Delsarte–Yudin bounds for 10 particles on a circle with the soft-core repulsion 1/(1 + r⁶)

N = 10 classical particles lie on the unit circle in ℝ², and r is the chord between two. The energy E sums 1/(1 + r⁶) over all 45 pairs, and E₀ is its minimum. Particles may coincide.

Bounds are rounded outwards (lower ones down, upper ones up). Gaps and the slack on the trial come from the printed bounds, and shares of the slack are rounded so that they add up.

Write 1/(1 + r⁶) as f(t), with t = x·y = 1 − r²/2. For a pair at the angle θ put P_k(t) = cos kθ. By the addition theorem, each structure factor S_k = 1 + (1/5) Σ_pairs P_k(t) is a sum of squares. For h = Σ c_k P_k,
E = 50 c₀ − 5 h(1) + Σ_pairs (f − h) + 5 Σ_(k≥1) c_k S_k,
so E₀ ≥ 50 c₀ − 5 h(1) if h ≤ f and c₁, c₂, … ≥ 0. Numerically f = 0.360 + 0.521 P₁ + 0.209 P₂ + 0.00461 P₃ − 0.0585 P₄ − 0.0426 P₅ − 0.0113 P₆ + … The negative P₄ term rules out h = f.

Linear programs find h, and interval arithmetic proves h ≤ f. The dual optimum (uncertified) gives a particle w partners at each contact point t, and its first negative S_k shows the least degree worth trying next.
degree | t (w) with w ≥ 0.01 | f(t) | lower bound | next S_k ≤ −0.002 (k ≤ 30) | seconds
1 | −0.111 (9) | 0.084 | 3.75 | S₂ = −7.8 | 0.05
2 | −1 (3), 0.251 (5.3), 1 (0.66) | 0.015, 0.229, 1 | 9.65 | S₃ = −5.0 | 0.03
3 | −0.931 (3), 0.08 (4.6), 1 (1.4) | 0.017, 0.138, 1 | 10.434 | S₆ = −3.6 | 0.04
6 | −1 (2.1), −0.738 (0.92), 0.067 (4.6), 1 (1.4) | 0.015, 0.023, 0.133, 1 | 10.454 | S₇ = −2.1 | 0.04
8 | −0.992 (2.5), −0.347 (0.41), 0.036 (4.6), 1 (1.5) | 0.016, 0.049, 0.122, 1 | 10.468 | S₁₀ = −0.74 | 0.05
11 | −0.998 (2.5), −0.765 (0.04), −0.196 (0.32), 0.018 (4.7), 1 (1.5) | 0.015, 0.022, 0.068, 0.117, 1 | 10.469 | S₁₄ = −0.29 | 0.07
15 | −0.999 (2.5), −0.885 (0.01), −0.129 (0.18), 0.006 (4.8), 1 (1.5) | 0.015, 0.018, 0.08, 0.113, 1 | 10.470 | S₁₈ = −0.087 | 0.08
20 | −1 (2.5), 0 (5), 1 (1.5) | 0.015, 0.111, 1 | 10.470 | – | 0.1

The best of 300 descents puts the particles on 4 sites, to within r = 0.02: 2 sites holding 3 and 2 sites holding 2. Pairs of sites lie at t = −1 (×2), 0 (×4). Its S_k start 0, 0.40, 0, 10, 0, 0.40. Its verified energy gives 10.470 ≤ E₀ ≤ 10.867. Random positions average 16.205, so the correlation energy (the amount that the upper bound saves) is 5.338. Relative to the correlation energy, the gap is 133% at degree 1, 23% at 2, 8.1% at 3, 7.7% at 6, 7.5% at 8, 7.5% at 11, 7.4% at 15 and 7.4% at 20.

A short certificate is exactly
h = 0.3079 + 0.45 P₁ + 0.199 P₂ + 0.043 P₃,
with h ≤ f proved on 15 subintervals. It has h(1) = 0.9999 against f(1) = 1, so E₀ ≥ 10.395. Its slack on the trial is 0.472. From unrounded values, S₂ supplies 84.5% of that. The table shares out the rest, assigning the trial's pairs to the nearest local minimum of f − h.
t | P₁, P₂, P₃ | f | h | pairs | share of slack
−0.926 | −0.926, 0.715, −0.398 | 0.0172 | 0.0164 | 13 | 4.1%
0.079 | 0.079, −0.988, −0.235 | 0.1379 | 0.1368 | 24 | 11.2%
1 | 1, 1, 1 | 1.0000 | 0.9999 | 8 | 0.2%

The same h gives E₀ ≥ 0.15395N² − 0.49995N for every N.
N | lower | trial's sites × occupancy | upper
8 | 5.8532 | 4×2 | 5.9009
9 | 7.970 | 1×3 + 3×2 | 8.341
10 | 10.395 | 2×3 + 2×2 | 10.867
11 | 13.128 | 3×3 + 1×2 | 13.512
12 | 16.169 | 4×3 | 16.277

Must particles come close? If all pairs have r ≥ r₀, h ≤ f is only needed there, and degree 30 gives E ≥ 10.488 for r₀ = 0.05, E ≥ 10.578 for r₀ = 0.1 and E ≥ 10.911 for r₀ = 0.2. The last exceeds the upper bound, so every ground state has a pair with r < 0.2.